Squares of differential operators for a position-dependent mass

(a) On the line, with p = −i d/dx, let H = 4px²p + p² + 6x⁴ + 2x. Enclose E₀, the infimum of ⟨H⟩.
(b) As in (a), with H = 4px²p + p² + 6x⁴ + 3x.
(c) As in (a), with H = 4px²p + p² + 6x⁴ + 6x.

Bounds are rounded outwards (lower ones down, upper ones up). Gaps and percentages come from the rounded numbers as printed.

(a) H is real, so take ψ real. Products are reduced by parts: ∫fψψ′ = −½∫f′ψ².

The squares
  6‖x²ψ − (1/9)ψ′ − (5/18)ψ‖² = ⟨(2/27)p² + 6x⁴ − (10/3)x² + (4/3)x + 25/54⟩
  4‖xψ′‖² = ⟨4px²p⟩
  (25/27)‖ψ′ + (9/5)xψ + (4/25)ψ‖² = ⟨(25/27)p² + 3x² + (8/15)x − 1109/675⟩
  (1/3)‖xψ + (1/5)ψ‖² = ⟨(1/3)x² + (2/15)x + 1/75⟩
add up to ⟨H − 7/6⟩, so E₀ ≥ 7/6 > 1.16.

Mixing xψ′ into the squares does better:
  6‖x²ψ + (13/16)xψ′ + (1/96)ψ′ + (1/4)ψ‖² = ⟨(507/128)px²p + (13/128)pxp + (1/1536)p² + 6x⁴ − (93/8)x² − (1/8)x − 27/32⟩
  (5/128)‖xψ′ − (13/10)ψ′ − (32/5)xψ + (4/5)ψ‖² = ⟨(5/128)px²p − (13/128)pxp + (169/2560)p² + (8/5)x² + (1/10)x − 53/160⟩
  (14/15)‖ψ′ + (183/56)xψ + (21/64)ψ‖² = ⟨(14/15)p² + (11163/1120)x² + (1281/640)x − 30203/10240⟩
  (13/224)‖xψ + (21/104)ψ‖² = ⟨(13/224)x² + (3/128)x + 63/26624⟩
These add up to ⟨H − 27437/6656⟩, so E₀ ≥ 27437/6656 > 4.12.

The state e^(−3x²/2) has ⟨px²p⟩ = 3/4, ⟨p²⟩ = 3/2, ⟨x⁴⟩ = 1/12 and ⟨x⟩ = 0, so E₀ ≤ 3 + 3/2 + 1/2 = 5.

So 4.12 ≤ E₀ ≤ 5.00, a gap of 27% of the height above the least value of H's Weyl symbol (3.30). Numerically (uncertified) E₀ ≈ 4.647. On the same scale the lower bounds 1.16 and 4.12 miss it by 106% and 16%, and the upper by 11%.

(b) The squares
  6‖x²ψ − (1/6)ψ′ − (1/4)ψ‖² = ⟨(1/6)p² + 6x⁴ − 3x² + 2x + 3/8⟩
  4‖xψ′‖² = ⟨4px²p⟩
  (5/6)‖ψ′ + (9/5)xψ + (3/10)ψ‖² = ⟨(5/6)p² + (27/10)x² + (9/10)x − 57/40⟩
  (3/10)‖xψ + (1/6)ψ‖² = ⟨(3/10)x² + (1/10)x + 1/120⟩
add up to ⟨H − 25/24⟩, so E₀ ≥ 25/24 > 1.04.

Mixing xψ′ into the squares does better:
  6‖x²ψ + (13/16)xψ′ + (1/48)ψ′ + (11/48)ψ‖² = ⟨(507/128)px²p + (13/64)pxp + (1/384)p² + 6x⁴ − (95/8)x² − (1/4)x − 77/96⟩
  (5/128)‖xψ′ − (13/5)ψ′ − (32/5)xψ + (1/5)ψ‖² = ⟨(5/128)px²p − (13/64)pxp + (169/640)p² + (8/5)x² + (2/5)x − 21/32⟩
  (11/15)‖ψ′ + (327/88)xψ + (1/2)ψ‖² = ⟨(11/15)p² + (35643/3520)x² + (109/40)x − 61/24⟩
  (105/704)‖xψ + (44/105)ψ‖² = ⟨(105/704)x² + (1/8)x + 11/420⟩
These add up to ⟨H − 1669/420⟩, so E₀ ≥ 1669/420 > 3.97.

The state e^(−13(x + 1/5)²/10) has ⟨px²p⟩ = 401/500, ⟨p²⟩ = 13/10, ⟨x⁴⟩ = 67051/422500 and ⟨x⟩ = −1/5, so E₀ ≤ 401/125 + 13/10 + 201153/211250 − 3/5 < 4.87.

So 3.97 ≤ E₀ ≤ 4.87, a gap of 25% of the height above the least value of H's Weyl symbol (3.67). Numerically (uncertified) E₀ ≈ 4.542. On the same scale the lower bounds 1.04 and 3.97 miss it by 95% and 16%, and the upper by 8.9%.

(c) The squares
  6‖x²ψ − (5/18)ψ′ − (5/18)ψ‖² = ⟨(25/54)p² + 6x⁴ − (10/3)x² + (10/3)x + 25/54⟩
  4‖xψ′‖² = ⟨4px²p⟩
  (29/54)‖ψ′ + (72/29)xψ + ψ‖² = ⟨(29/54)p² + (96/29)x² + (8/3)x − 43/54⟩
  (2/87)‖xψ‖² = ⟨(2/87)x²⟩
add up to ⟨H − 1/3⟩, so E₀ ≥ 1/3 > 0.33.

Mixing xψ′ into the squares does better:
  6‖x²ψ + (4/5)xψ′ + (1/30)ψ′ + (1/5)ψ‖² = ⟨(96/25)px²p + (8/25)pxp + (1/150)p² + 6x⁴ − 12x² − (2/5)x − 18/25⟩
  (4/25)‖xψ′ − ψ′ − (15/4)xψ − (3/8)ψ‖² = ⟨(4/25)px²p − (8/25)pxp + (4/25)p² + (9/4)x² + (33/20)x − 207/400⟩
  (5/6)‖ψ′ + (84/25)xψ + (21/25)ψ‖² = ⟨(5/6)p² + (1176/125)x² + (588/125)x − 553/250⟩
  (171/500)‖xψ + (23/342)ψ‖² = ⟨(171/500)x² + (23/500)x + 529/342000⟩
These add up to ⟨H − 2948/855⟩, so E₀ ≥ 2948/855 > 3.44.

The state e^(−5(x + 1/4)²/4) has ⟨px²p⟩ = 53/64, ⟨p²⟩ = 5/4, ⟨x⁴⟩ = 1273/6400 and ⟨x⟩ = −1/4, so E₀ ≤ 53/16 + 5/4 + 3819/3200 − 3/2 = 13619/3200 < 4.26.

So 3.44 ≤ E₀ ≤ 4.26, a gap of 17% of the height above the least value of H's Weyl symbol (4.82). Numerically (uncertified) E₀ ≈ 3.984. On the same scale the lower bounds 0.33 and 3.44 miss it by 76% and 11%, and the upper by 5.7%.